Two-sided bounds on the π ionization energies of 1,4-dioxin

1,4-Dioxin, C₄H₄O₂, is the planar ring O–CH–CH–O–CH–CH, numbered 1 to 6 in that order. The ring atoms lie on a circle in the yz plane, with z pointing from its centre to O1 and numbers increasing from +z towards +y, and outside bonds are radial. Its bonds, and their symmetric copies, are O1–C2 = 1.37, C2–C3 = 1.34 and C–H = 1.09 Å. Ĥ is the Coulomb Hamiltonian of 8 π electrons (36 more are frozen) in 6 orbitals: π₁² π₂² π₃² π₄² of Hartree–Fock (RHF) in cc-pVDZ, and the 2 virtual π combinations closest to the STO-3G space. Its rounded integrals define a finite-basis problem, not the continuum one. Energies are in eV, with totals counted from E(RHF) = −303.454 Eh. The Fock levels are π₁ −17.50 (30% each on O1 and O4), π₂ −15.67 (43% each on O1 and O4), π₃ −10.79, π₄ −7.80 (20% each on O1 and O4), π₅ 6.74 and π₆ 9.25. Percentages are uncertified weights of orbitals on atoms and, below, of vectors in excitations i → a of the RHF determinant (only the largest are listed).

ψ is the lowest of 33 ¹Ag states (in D₂h). Bound the vertical ionization energies I₁ ≤ I₂ ≤ …, counted within each symmetry, to ²B₃u, ²B₁g and ²B₂g states of C₄H₄O₂⁺ in the same orbitals, with trial spaces of up to n + 1 holes and n particles (1h, 2h1p, …) and sharp floors under higher levels. Bounds are rounded outwards. Widths are taken from the printed bounds; other table entries, intermediate steps and diagnostics use unrounded values.

As exceptions, the intervals for I + ε and comparisons between bounds come from the printed numbers. In the tables, the Ritz value θ₁ is an upper bound, and so is rounded up.

A converged Temple bound fixes ψ's energy at −1.4786. Counted from there, Ritz values θ_j are upper bounds on I_j. Let W be the Gram matrix of their residuals, with W₁₁ = σ₁². Let β_m be level m + 1, rounded down after an untimed diagonalization and proved by a Cholesky factorization, so that I_(m+1) ≥ β_m. If θ_m < β_m, the eigenvalues of the m×m matrix θ_j δ_jk − W_jk/√((β_m − θ_j)(β_m − θ_k)) are lower bounds on I₁ to I_m (Lehmann; Temple for m = 1).

²B₃u has 54 states, beginning with 94% π₄ hole, 82% π₁ hole, 46% π₂ π₃ → π₅ and 39% π₃² π₄ → π₅², and β₁ = 16.52, β₂ = 21.74 and β₃ = 22.62. The bare π₄ hole has θ = 7.799 + 1.479, and 28% of its variance is from 2h1p terms; its largest part is 20% π₃ π₄² → π₅ π₆. At 2h1p, θ₁ = 8.943, θ₂ = 17.725, W₁₁ = 21.10, W₂₂ = 23.90 and |W₁₂| = 2.360. Temple gives I₁ ≥ 8.943 − 21.10/(16.52 − 8.943) ≈ 6.15. For m = 2 the diagonal is 8.943 − 21.10/12.797 = 7.29 and 17.725 − 23.90/4.015 = 11.77, and the coupling 2.360/√(12.797×4.015) = 0.329, so I₁ ≥ 7.26 and I₂ ≥ 11.79.
space | size | ms | θ₁ | σ₁ | I₁ ≥ (m = 1) | I₁ ≥ (m = 2) | I₁ ≥ (m = 3) | I₂ without β₁
1h | 2 | 0.5 | 9.28 | 5.31 | 5.37 | 2.08 | – | [8.06, 18.99]
2h1p | 8 | 0.4 | 8.95 | 4.59 | 6.15 | 7.26 | – | [11.79, 17.73]
3h2p | 31 | 0.5 | 8.043 | 1.14 | 7.888 | 7.944 | 5.485 | [15.78, 16.67]
4h3p | 48 | 0.6 | 8.021 | 0.649 | 7.971 | 7.989 | 7.991 | [16.38, 16.55]
At 4h3p, m = 3 is 1.7 times as tight as Temple. At 3h2p, m = 3 is 17 times looser than Temple.

²B₁g has 51 states, beginning with 93% π₃ hole, 60% π₃ π₄² → π₅², 64% π₂ π₄ → π₅ and 64% π₂ π₄ → π₅, and β₁ = 20.96, β₂ = 21.18 and β₃ = 23.37. The bare π₃ hole has θ = 10.792 + 1.479, and 14% of its variance is from 2h1p terms; its largest part is 29% π₃² π₄ → π₅ π₆. At 2h1p, Temple gives I₁ ≥ 12.029 − 4.274²/(20.96 − 12.029) ≈ 9.98.
space | size | ms | θ₁ | σ₁ | I₁ ≥ (m = 1) | I₁ ≥ (m = 2) | I₁ ≥ (m = 3)
1h | 1 | 0.4 | 12.28 | 4.40 | 10.04 | – | –
2h1p | 7 | 0.4 | 12.03 | 4.27 | 9.98 | – | –
3h2p | 29 | 0.5 | 11.202 | 0.932 | 11.112 | – | 11.021
4h3p | 46 | 0.6 | 11.177 | 0.402 | 11.160 | 11.155 | 11.162
At 3h2p, m = 3 is 2.0 times looser than Temple.

²B₂g has 54 states, beginning with 46% π₄² → π₆, 72% π₂ hole, 61% π₃ π₄ → π₅ and 46% π₃ π₄ → π₅, and β₁ = 14.59, β₂ = 18.23 and β₃ = 20.87. The bare π₂ hole has θ = 15.673 + 1.479, and 41% of its variance is from 2h1p terms; its largest part is 21% π₂ π₃ π₄ → π₅ π₆. At 4h3p, Temple gives I₁ ≥ 14.315 − 0.5374²/(14.59 − 14.315) ≈ 13.26.
space | size | ms | θ₁ | σ₁ | I₁ ≥ (m = 1) | I₁ ≥ (m = 2) | I₁ ≥ (m = 3) | I₂ without β₁
1h | 1 | 0.3 | 17.16 | 7.21 | – | – | – | –
2h1p | 11 | 0.4 | 15.03 | 4.00 | – | 5.80 | 8.03 | [11.19, 15.77]
3h2p | 31 | 0.5 | 14.57 | 2.45 | −253 | 12.64 | 12.61 | [13.85, 14.78]
4h3p | 49 | 0.6 | 14.315 | 0.537 | 13.265 | 14.197 | 14.261 | [14.44, 14.63]
At 3h2p, m = 2 is 140 times as tight as Temple.

The best bounds, including those from β, compare with Koopmans' theorem (ε is the Fock level, as rounded) as follows, for the distinct tabulated levels enclosed to within 2 eV:
state | largest part | I | width/I | Koopmans' −ε | I + ε
1 ²B₃u | 94% π₄ hole | [7.991, 8.021] | 0.37% | 7.80 | [0.191, 0.221]
1 ²B₁g | 93% π₃ hole | [11.162, 11.177] | 0.13% | 10.79 | [0.372, 0.387]
1 ²B₂g | 46% π₄² → π₆ | [14.261, 14.315] | 0.38% | – | –
2 ²B₂g | 72% π₂ hole | [14.59, 14.63] | 0.27% | 15.67 | [−1.08, −1.04]
2 ²B₃u | 82% π₁ hole | [16.52, 16.55] | 0.18% | 17.50 | [−0.98, −0.95]